Casimir inequalities for a spin-1 Heisenberg strip with four sites, one triangle and one pendant spin per cell

Each cell n ∈ ℤ has spins aₙ, bₙ, cₙ and dₙ of length 1 (ħ = 1), and

H = Σₙ [aₙ·bₙ + bₙ·cₙ + aₙ·cₙ + bₙ·dₙ + 4 cₙ·aₙ₊₁].

Bound the ground-state energy per cell, e, in exact rationals by adding angular momenta.

Bounds and percentage ranges are rounded outwards (lower ends down, upper ends up). The gap and percentages come from the printed bounds.

Averaged over n, let x = ⟨aₙ·bₙ + bₙ·cₙ⟩/2, y = ⟨aₙ·cₙ⟩, z = ⟨bₙ·dₙ⟩ and u = ⟨cₙ·aₙ₊₁⟩, so that e = 2x + y + z + 4u. A block here is two groups of spins, with one coupling inside each and one between them. The pairs in a group of total length A add up to [A(A + 1) − Σs(s + 1)]/2, and groups of lengths A ≥ B have a scalar product in [−B(A + 1), AB]. A block's lowest level, averaged over its images under the lattice's symmetries, is a linear inequality on the means, and a linear program combines these.

Single bonds give x ≥ −2, y ≥ −2, z ≥ −2 and u ≥ −2, so e ≥ −4 − 2 − 2 − 8 = −16.

Blocks of three spins:
- (a₁ + b₁ + c₁)² ≥ 0 puts its three pairs' sum at or above (0 − 3×2)/2, so 2x + y ≥ −3 (the last optimum had −6).
Then e = (2x + y) + z + 4u ≥ −3 − 2 − 8 = −13. An optimal point is x = −1, y = −1, z = −2, u = −2. Such blocks of four, five or six gain nothing in x, y, z and u alone.

Bring in the uncoupled p = ⟨aₙ·dₙ + cₙ·dₙ⟩/2, which must cancel in the end:
- With a₁ + c₁ + d₁ of length 0, 1, 2 or 3, 3 b₁·(a₁ + c₁ + d₁) + a₁·c₁ + a₁·d₁ + c₁·d₁ is at least 0 − 3 = −3, −6 − 2 = −8, −9 + 0 = −9 or −12 + 3 = −9, so 6x + y + 3z + 2p ≥ −9.
- c₁·(a₁ + a₂) ≥ −1×(2 + 1), so y + u ≥ −3.
- With a₁ + c₁ of length 0, 1 or 2, −d₁·(a₁ + c₁) + a₁·c₁ is at least 0 − 2 = −2, −1 − 1 = −2 or −2 + 1 = −1, so y − 2p ≥ −2.
Then e = (1/3)(6x + y + 3z + 2p) + (1/3)(y + u) + (1/3)(y − 2p) + (11/3)u ≥ −3 − 1 − 2/3 − 22/3 = −12. An optimal point is x = −1/2, y = −1, z = −2, u = −2, p = 1/2.

Bring in the uncoupled q = ⟨bₙ·aₙ₊₁ + cₙ·bₙ₊₁⟩/2 and r = ⟨aₙ·aₙ₊₁ + cₙ·cₙ₊₁⟩/2, which must cancel in the end:
- With a₁ + b₁ + a₂ of length 0, 1, 2 or 3, 3 c₁·(a₁ + b₁ + a₂) + a₁·b₁ + a₁·a₂ + b₁·a₂ is at least 0 − 3 = −3, −6 − 2 = −8, −9 + 0 = −9 or −12 + 3 = −9, so 4x + 3y + 3u + q + r ≥ −9.
- With a₁ + b₁ of length 0, 1 or 2, −2 a₂·(a₁ + b₁) + a₁·b₁ is at least 0 − 2 = −2, −2 − 1 = −3 or −4 + 1 = −3, so x − 2q − 2r ≥ −3.
- With a₁ + c₁ of length 0, 1 or 2, −2 d₁·(a₁ + c₁) + a₁·c₁ is at least 0 − 2 = −2, −2 − 1 = −3 or −4 + 1 = −3, so y − 4p ≥ −3.
Then e = (2/15)(6x + y + 3z + 2p) + (4/15)(4x + 3y + 3u + q + r) + (2/15)(x − 2q − 2r) + (1/15)(y − 4p) + (3/5)z + (16/5)u ≥ −6/5 − 12/5 − 2/5 − 1/5 − 6/5 − 32/5 = −59/5 = −11.8. An optimal point is x = −3/5, y = −3/5, z = −2, u = −2, p = 3/5, q = 3/5, r = 3/5.

All two-group blocks of up to six among seven consecutive spins (ordered a₁, b₁, c₁, d₁, a₂, …), with 17 unknowns, stay at −59/5. The uncoupled p, q and r were picked with hindsight, by trying subsets of the means in this program's certificate.

From above, take products of blocks in which two groups at full length are coupled to their least total spin. The projection theorem gives the moments, and a bond between blocks has their product. Periods of 1 and 2 cells were searched.
- Single spins, repeated every cell: point a₁, d₁ up and b₁, c₁ down. Then x = (−1 + 1)/2 = 0, y = −1, z = −1 and u = −1, so e ≤ −6.
- Pairs, repeated every cell: couple b₁ with d₁ to a singlet, so that ⟨b₁·d₁⟩ = −2; likewise c₁ with a₂. Then x = 0, y = 0, z = −2 and u = −2, so e ≤ −10.
- Up to five spins: nothing lower was found.

Numerically, locally translation-invariant density matrices on 7 spins certify e ≥ −10.675 (0.6 s for the best cluster tried), and a matrix-product state of bond dimension 32 certifies e ≤ −10.600 (2 s). The gap between the rational bounds −59/5 and −10 is 1.80, about 17% of |e| ≈ 10.600. By the numerical bounds, the rational lower bound's own error is 62 to 67% of that gap.

The matrix-product state has x = −0.443, y = −0.208, z = −1.906, u = −1.900, p = 0.397, q = 0.385 and r = 0.189 (uncertified). Its excess over −59/5 is the sum of each inequality's slack times its multiplier:

inequality | slack | multiplier | product
6x + y + 3z + 2p ≥ −9 | 1.210 | 2/15 | 0.161
4x + 3y + 3u + q + r ≥ −9 | 1.478 | 4/15 | 0.394
x − 2q − 2r ≥ −3 | 1.409 | 2/15 | 0.188
y − 4p ≥ −3 | 1.204 | 1/15 | 0.080
z ≥ −2 | 0.094 | 3/5 | 0.056
u ≥ −2 | 0.100 | 16/5 | 0.320

These products, from the rounded means, add up to 1.199.